Seven quantum particles joined as a network of 11 bonds: bounds from springs

Seven distinguishable particles of mass 1 move in the one-dimensional continuum at zero total momentum. They are bonded along 12, 14, 15, 23, 24, 25, 34, 35, 45, 56, 67, and H = Σpᵢ²/2mᵢ + Σ_bonds v(r), with ħ = 1. Bound the ground-state energy E for v = ln r and v = r.

Bounds are rounded outwards (lower ones down, upper ones up), and the constants in their formulas in the safe direction. Percentages come from the printed numbers.

If the kinetic energy is at least Σap², with each p conjugate to its bond, then E is at least the sum of the lowest levels e(a) of ap² + v. The naive split divides each particle's 1/2m equally among its bonds. Any springs kr²/2 on the bonds give a split that wastes nothing: if their ground state has ⟨r²⟩ = (1/2)D on a bond, then a = kD²/2 and p = Σₗ⟨rₗ·r⟩pₗ/⟨r²⟩ (optimized Hall–Post). In the tables D, a and e are rounded down in turn, and sums count each bond of a row. For k = 1 the normal modes' z = ω² solve (z − 3)(z − 5)²(z³ − 9z² + 19z − 7) = 0, and are 0.466, 2.48, 3, 5, 5, 6.05, so Σω = ΣD ≈ 10.92.
bonds | naive a | D | a
12, 14, 23, 34 | 1/6 + 1/8 = 7/24 | 0.959495 | 0.460315
15, 35 | 1/6 + 1/10 = 4/15 | 0.938522 | 0.440411
24 | 1/8 + 1/8 = 1/4 | 0.894427 | 0.399999
25, 45 | 1/8 + 1/10 = 9/40 | 0.873453 | 0.381460
56 | 1/10 + 1/4 = 7/20 | 1.213179 | 0.735901
67 | 1/4 + 1/2 = 3/4 | 1.352847 | 0.915097

For v = ln r, scaling gives e(a) ≥ −0.529838 + (ln a)/2. The best springs obey k ∝ 1/D, solved by iteration (0.06 s) and rounded.
bond | naive e | e at k = 1 | tuned k | D | a | e
12 (×4) | −1.1460 | −0.9178 | 0.9 | 1.00153 | 0.45137 | −0.9276
15 (×2) | −1.1908 | −0.9399 | 0.91 | 0.98360 | 0.44019 | −0.9402
24 | −1.2230 | −0.9880 | 0.98 | 0.91669 | 0.41175 | −0.9736
25 (×2) | −1.2757 | −1.0118 | 1 | 0.89824 | 0.40341 | −0.9838
56 | −1.0548 | −0.6832 | 0.57 | 1.58062 | 0.71203 | −0.6997
67 | −0.6737 | −0.5743 | 0.45 | 2.00148 | 0.90133 | −0.5818
Summing over bonds gives E ≥ −12.4685 (naive), −9.8201 (k = 1) and −9.8135 (tuned k). Parabolas α + 4.95 kr²/2 that touch v lie above it, so envelope theory gives Σα + (1/2)Σω ≤ −13.3011 + 4.9461 × √4.95, and E ≤ −2.2967. A Gaussian with variances sD has ⟨H⟩ ≤ 1.2366/s + 5.5 ln s − 6.5754, so E ≤ −9.2835 at s = 0.225. Write it as exp(−ρ²/4s). Any function of this hyperradius ρ sees at most −0.82440∇² + 11 ln ρ − 15.463 in 6 dimensions, the operator that reproduces those terms, so E ≤ −9.4253.
Thus −9.8135 ≤ E ≤ −9.4253. Relative to ⟨T⟩ = 5.5, the three splits fall short by 55%, 7.2% and 7.1%, and the envelope misses by 130%. Tuning the springs closes 2% of the gap left at k = 1.

For v = r, scaling gives e(a) ≥ 1.01879 a^(1/3). The best springs obey k ∝ 1/√D, solved by iteration (0.06 s) and rounded.
bond | naive e | e at k = 1 | tuned k | D | a | e
12 (×4) | 0.6756 | 0.78662 | 0.95 | 0.979399 | 0.455630 | 0.78395
15 (×2) | 0.6557 | 0.77512 | 0.96 | 0.958431 | 0.440923 | 0.77542
24 | 0.6417 | 0.75065 | 0.99 | 0.905357 | 0.405737 | 0.75422
25 (×2) | 0.6196 | 0.73886 | 1 | 0.884607 | 0.391264 | 0.74514
56 | 0.7179 | 0.91979 | 0.81 | 1.339359 | 0.726522 | 0.91587
67 | 0.9256 | 0.98910 | 0.75 | 1.558328 | 0.910644 | 0.98749
Summing over bonds gives E ≥ 7.5382 (naive), 8.83398 (k = 1) and 8.83450 (tuned k). Parabolas α + 1.72 kr²/2 that touch v lie above it, so envelope theory gives Σα + (1/2)Σω ≤ 3.4512 + 5.2406 × √1.72, and E ≤ 10.3242. A Gaussian with variances sD has ⟨H⟩ ≤ 1.3102/s + 8.9003 √s, so E ≤ 8.8815 at s = 0.443. Functions of its hyperradius see at most −0.87347∇² + 3.7875 ρ in 6 dimensions, so E ≤ 8.8668.
Thus 8.83450 ≤ E ≤ 8.8668. Relative to the best upper bound, the three splits fall short by 15%, 0.37% and 0.36%, and the envelope misses by 16%. Tuning the springs closes 2% of the gap left at k = 1.